Consistent marginals for the spin-(½, 1) XXZ bond-alternating chain with single-ion anisotropy and a field along z

Each cell n ∈ ℤ has spins aₙ and bₙ of lengths ½ and 1 (ħ = 1), and

H = Σₙ [aˣₙbˣₙ + aʸₙbʸₙ + 2 aᶻₙbᶻₙ + 0.75 (bˣₙaˣₙ₊₁ + bʸₙaʸₙ₊₁) + 1.5 bᶻₙaᶻₙ₊₁ − (bᶻₙ)² − 0.5 (aᶻₙ + bᶻₙ)].

Bound the ground-state energy per cell, e, by requiring a cluster's density matrix to look translation invariant.

Gaps and percentages come from the printed, rounded numbers, unless stated otherwise.

On the consecutive sites a₁, b₁, a₂, b₂ (written a₁…b₂), sharing each term equally among its copies gives

K = (1/2) (aˣ₁bˣ₁ + aʸ₁bʸ₁ + aˣ₂bˣ₂ + aʸ₂bʸ₂) + aᶻ₁bᶻ₁ + aᶻ₂bᶻ₂ + (3/4) (bˣ₁aˣ₂ + bʸ₁aʸ₂) + (3/2) bᶻ₁aᶻ₂ − (1/2) [(bᶻ₁)² + (bᶻ₂)²] − (1/4) (aᶻ₁ + aᶻ₂ + bᶻ₁ + bᶻ₂),

whose translates add up to H. The lowest sectors of K begin at −2.732 for total Sᶻ = −1 (8 states), −2.285 for 0 (10), −3.2323 for 1 (8) and −2.447 for 2 (4). So e ≥ −3.2323 (bounds are verified and rounded outwards). Averaged over translations, the true state has the same reduced density matrix (marginal) on a₁b₁ and a₂b₂, and minimizing ⟨K⟩ under that condition raises the bound to −3.1804. To see what matters, each row below requires one more operator to have the same mean on all its copies in the cluster. Each was picked for its gain and simplicity, from up to 13 tried at that step.

operator | copies' means in the previous optimal density matrix | e ≥ | part of the full gain so far | lost if only this row is dropped (from unrounded values)
bᶻₙ | 0.88, 0.98 | −3.1977 | 67% | 5%
aᶻₙbᶻₙ | −0.478, −0.454 | −3.1863 | 89% | 19%
(bᶻₙ)² | 0.954, 0.971 | −3.1838 | 93% | 11%
aˣₙbˣₙ + aʸₙbʸₙ | −0.212, −0.255 | −3.1804 | 100% | 6%

The multipliers of these conditions add terms that cancel between translates. Rounded, they give the certificate

K′ = 0.7 (aˣ₁bˣ₁ + aʸ₁bʸ₁) + 0.3 (aˣ₂bˣ₂ + aʸ₂bʸ₂) + 0.3 aᶻ₁bᶻ₁ + 1.7 aᶻ₂bᶻ₂ + 0.75 (bˣ₁aˣ₂ + bʸ₁aʸ₂) + 1.5 bᶻ₁aᶻ₂ − 1.3 (bᶻ₁)² + 0.3 (bᶻ₂)² − 0.25 aᶻ₁ − 0.25 aᶻ₂ − 0.9 bᶻ₁ + 0.4 bᶻ₂.

On |½, 1, ½, −1⟩, |½, 1, −½, 0⟩, |½, 0, ½, 0⟩, |½, 0, −½, 1⟩, |½, −1, ½, 1⟩, |−½, 1, ½, 0⟩, |−½, 1, −½, 1⟩, |−½, 0, ½, 1⟩ the matrix is [[−2.5, 0.15√2, 0, 0, 0, 0, 0, 0], [0.15√2, −2.8, 0.375√2, 0, 0, 0, 0, 0], [0, 0.375√2, −0.25, 0.15√2, 0, 0.35√2, 0, 0], [0, 0, 0.15√2, −0.15, 0.375√2, 0, 0.35√2, 0], [0, 0, 0, 0.375√2, 0, 0, 0, 0.35√2], [0, 0, 0.35√2, 0, 0, −1.6, 0.15√2, 0], [0, 0, 0, 0.35√2, 0, 0.15√2, −3, 0.375√2], [0, 0, 0, 0, 0.35√2, 0, 0.375√2, 1.55]]. The lowest sectors of K′ begin at −3.148 for total Sᶻ = 0, −3.18105 for 1 and −3.046 for 2. So e ≥ −3.1811. The last row's −3.1804 uses the multipliers before rounding, in a separate certificate.

Matrix-product states of bond dimension χ give e ≤ −3.17542 (χ = 2), −3.175752 (χ = 4) and −3.175756 (χ = 8 to 32). The best product state found has −3.000000, so the correlation energy is about 0.175756. The table's three lower bounds impose no condition, equal means for the terms of H, and equal marginals. The gap from the third to −3.175756 is given relative to the correlation energy.

best cluster tried of each length | states | no condition | terms of H | marginals | gap | time
b₁a₂b₂ | 18 | −3.253 | −3.246 | −3.246 | 40% | 0.05 s
a₁…b₂ | 36 | −3.2323 | −3.1804 | −3.1804 | 2.6% | 0.07 s
b₁…b₃ | 108 | −3.218 | −3.17600 | −3.17594 | 0.10% | 0.1 s
a₁…b₃ | 216 | −3.209 | −3.17596 | −3.17593 | 0.099% | 0.2 s
a₁…a₄ | 432 | −3.209 | −3.175797 | −3.175766 | 0.0057% | 0.8 s

Hence −3.175766 ≤ e ≤ −3.175756. The lower bound comes from the marginals on a₁…a₄, by a separate certificate that is not printed.

uncertified mean | optimum on 4 spins | on 7 | trial state
aˣₙbˣₙ + aʸₙbʸₙ | −0.238 | −0.229 | −0.229
aᶻₙbᶻₙ | −0.465 | −0.467 | −0.467
bˣₙaˣₙ₊₁ + bʸₙaʸₙ₊₁ | −0.170 | −0.159 | −0.159
bᶻₙaᶻₙ₊₁ | −0.452 | −0.454 | −0.454
(bᶻₙ)² | 0.958 | 0.962 | 0.962
aᶻₙ | −0.455 | −0.458 | −0.458
bᶻₙ | 0.955 | 0.958 | 0.958

The optimum has entropy under 0.01 bits on a₁…b₂ but 0.23 on a₁b₁, a drop that no translation-invariant state can have. On a₁…a₄ the drop is 0.038 bits.

With coefficient g on O = aᶻₙ + bᶻₙ, equal marginals within a₁…a₄ and freshly optimized trial states with χ ≤ 16 give:

g | e ≥ | e ≤ | product state | gap | ⟨O⟩ at the optimum | in the trial state
−0.25 | −3.050765 | −3.050756 | −2.875000 | 0.0051% | 0.500 | 0.500
−0.5 | −3.175766 | −3.175756 | −3.000000 | 0.0057% | 0.500 | 0.500
−0.75 | −3.300766 | −3.300756 | −3.125000 | 0.0057% | 0.500 | 0.500
−1 | −3.425766 | −3.425756 | −3.250000 | 0.0057% | 0.500 | 0.500
−1.5 | −3.675766 | −3.675756 | −3.500000 | 0.0057% | 0.500 | 0.500